Ground state of a quantum tree with six Dirichlet ends

The wires are AC, AD, CE, DF, EH, FI, HK, JL, EO, FO, IO, JO of length 1; AB, DG, HJ, CO, IO of length 2. On each, the Hamiltonian is −d²/dx². At an end marked O, ψ = 0. At the vertices A to L, ψ is continuous and its outgoing slopes add up to zero. Bound the lowest level λ₁.

Bounds are rounded outwards (lower ones down, upper ones up), and the tabulated energies are rounded up. Gaps come from the printed bounds.

The total length is 22, and cutting AB, DG, HK or JL would isolate a part from O, so rearrangement onto an interval with one free end gives λ₁ ≥ π²/1936 ≥ 0.00509.

The torsion function w solves −w″ = 1. Its vertex values, named after the vertices, obey Σ(own − neighbour's)/ℓ = Σℓ/2, summed over a vertex's wires, of lengths ℓ:

5A − B − 2C − 2D = 4
−A + B = 2
−2A + 5C − 2E = 4
−2A + 5D − 2F − G = 4
−2C + 6E − 2H = 3
−2D + 6F − 2I = 3
−D + G = 2
−2E + 5H − J − 2K = 4
−2F + 5I = 4
−H + 5J − 2L = 4
−2H + 2K = 1
−2J + 2L = 1

So (A, B, C, D, E, F, G, H, I, J, K, L) = (2251, 2807, 1606, 2062, 1208, 1039, 2618, 1601, 638, 997, 1740, 1136)/278.

wire | ℓ | w, with x from the first end | maximum | ∫w | ∫w²
AB | 2 | 2251/278 + 2x − x²/2 | 10.097 at B | 18.86 | 178.58
AC | 1 | 2251/278 − 253x/139 − x²/2 | 8.097 at A | 7.02 | 49.74
AD | 1 | 2251/278 − 25x/139 − x²/2 | 8.097 at A | 7.84 | 61.51
CE | 1 | 803/139 − 259x/278 − x²/2 | 5.777 at C | 5.14 | 26.64
DF | 1 | 1031/139 − 442x/139 − x²/2 | 7.417 at D | 5.66 | 33.17
DG | 2 | 1031/139 + 2x − x²/2 | 9.417 at G | 17.50 | 153.86
EH | 1 | 604/139 + 266x/139 − x²/2 | 5.759 at H | 5.14 | 26.54
FI | 1 | 1039/278 − 131x/139 − x²/2 | 3.737 at F | 3.10 | 9.78
HJ | 2 | 1601/278 − 12x/139 − x²/2 | 5.759 at H | 10.01 | 50.95
HK | 1 | 1601/278 + x − x²/2 | 6.259 at K | 6.09 | 37.14
JL | 1 | 997/278 + x − x²/2 | 4.086 at L | 3.92 | 15.39
CO | 2 | 803/139 − 525x/278 − x²/2 | 5.777 at C | 6.44 | 26.37
EO | 1 | 604/139 − 1069x/278 − x²/2 | 4.345 at E | 2.26 | 6.66
FO | 1 | 1039/278 − 450x/139 − x²/2 | 3.737 at F | 1.95 | 4.98
IO | 1 | 319/139 − 499x/278 − x²/2 | 2.295 at I | 1.23 | 1.96
IO | 2 | 319/139 − 41x/278 − x²/2 | 2.295 at I | 2.96 | 5.31
JO | 1 | 997/278 − 429x/139 − x²/2 | 3.586 at J | 1.88 | 4.59

For a positive function, the least value of −w″/w is a lower bound (Barta), so λ₁ ≥ 1/max w ≥ 0.09903. As a trial state, w gives λ₁ ≤ ∫w/∫w² ≈ 107.0/693.2, at most 0.1544.

A bound on λ₂ comes from the trace of the Green function. Between vertices it is the inverse R of the conductance matrix, and 695R has the lower triangle

A: 777
B: 777 2167
C: 378 378 522
D: 481 481 234 728
E: 168 168 232 104 412
F: 185 185 90 280 40 375
G: 481 481 234 728 104 280 2118
H: 126 126 174 78 309 30 78 753
I: 74 74 36 112 16 150 112 12 338
J: 42 42 58 26 103 10 26 251 4 547
K: 126 126 174 78 309 30 78 753 12 251 1448
L: 42 42 58 26 103 10 26 251 4 547 251 1242

Setting ψ = 0 at all vertices lowers no level, and reduces Σ1/λₙ by T = Σℓ(Rᵤᵤ + Rᵤᵥ + Rᵥᵥ)/3 = (7442 + 1677 + 1986 + 1166 + 1383 + 7148 + 1474 + 863 + 3102 + 2954 + 2336 + 1044 + 412 + 375 + 338 + 676 + 547)/2085 = 11641/695. It leaves the lowest levels π²/4 and π²/4. So 1/λ₁ ≤ T + 4/π², or λ₁ ≥ 0.05829, and 1/λ₂ ≤ T + 8/π² − 1/0.1544, or λ₂ ≥ 0.0902. That fails to clear 0.1544.

Grounding one more vertex (ψ = 0 there) gives a lowest level of at most λ₂. The new torsion function peaks at 183/37 for A, 7.176 for B, 198/29 for C, 153/28 for D, 8.325 for E, 8.253 for F, 7.958 for G, 9.133 for H, 9.595 for I, 9.822 for J, 9.552 for K and 9.959 for L. With A grounded it has B = 2, C = 68/37, D = 101/42, E = 96/37, F = 38/21, G = 185/42, H = 329/74, I = 32/21, J = 233/74, K = 183/37, L = 135/37 and peaks at K, so Barta gives λ₂ ≥ 0.202.

With more digits, the energy of w is 107.01/693.16 ≈ 0.15438, and its variance is 22/693.16 − 0.15438² ≈ 0.00791. Temple's bound is 0.15438 − 0.00791/(0.202 − 0.15438), which leaves nothing. Each further step solves −v″ = w and replaces w by v. The table gives its energy and variance, and Temple's bound both with λ₂ ≥ 0.202 and with λ₂ ≥ 0.28, which an exact count of levels proves.

step | upper | variance | lower, with 0.202 | with 0.28 | smaller gap/upper | time so far
1 | 0.1544 | 0.00791 | no bound | 0.0914 | 41% | <1 ms
2 | 0.1437 | 0.000374 | 0.1372 | 0.1409 | 1.9% | 2 ms
3 | 0.142061 | 7.48×10⁻⁵ | 0.14081 | 0.14151 | 0.39% | 4 ms
4 | 0.14167 | 1.84×10⁻⁵ | 0.14136 | 0.14153 | 0.099% | 7 ms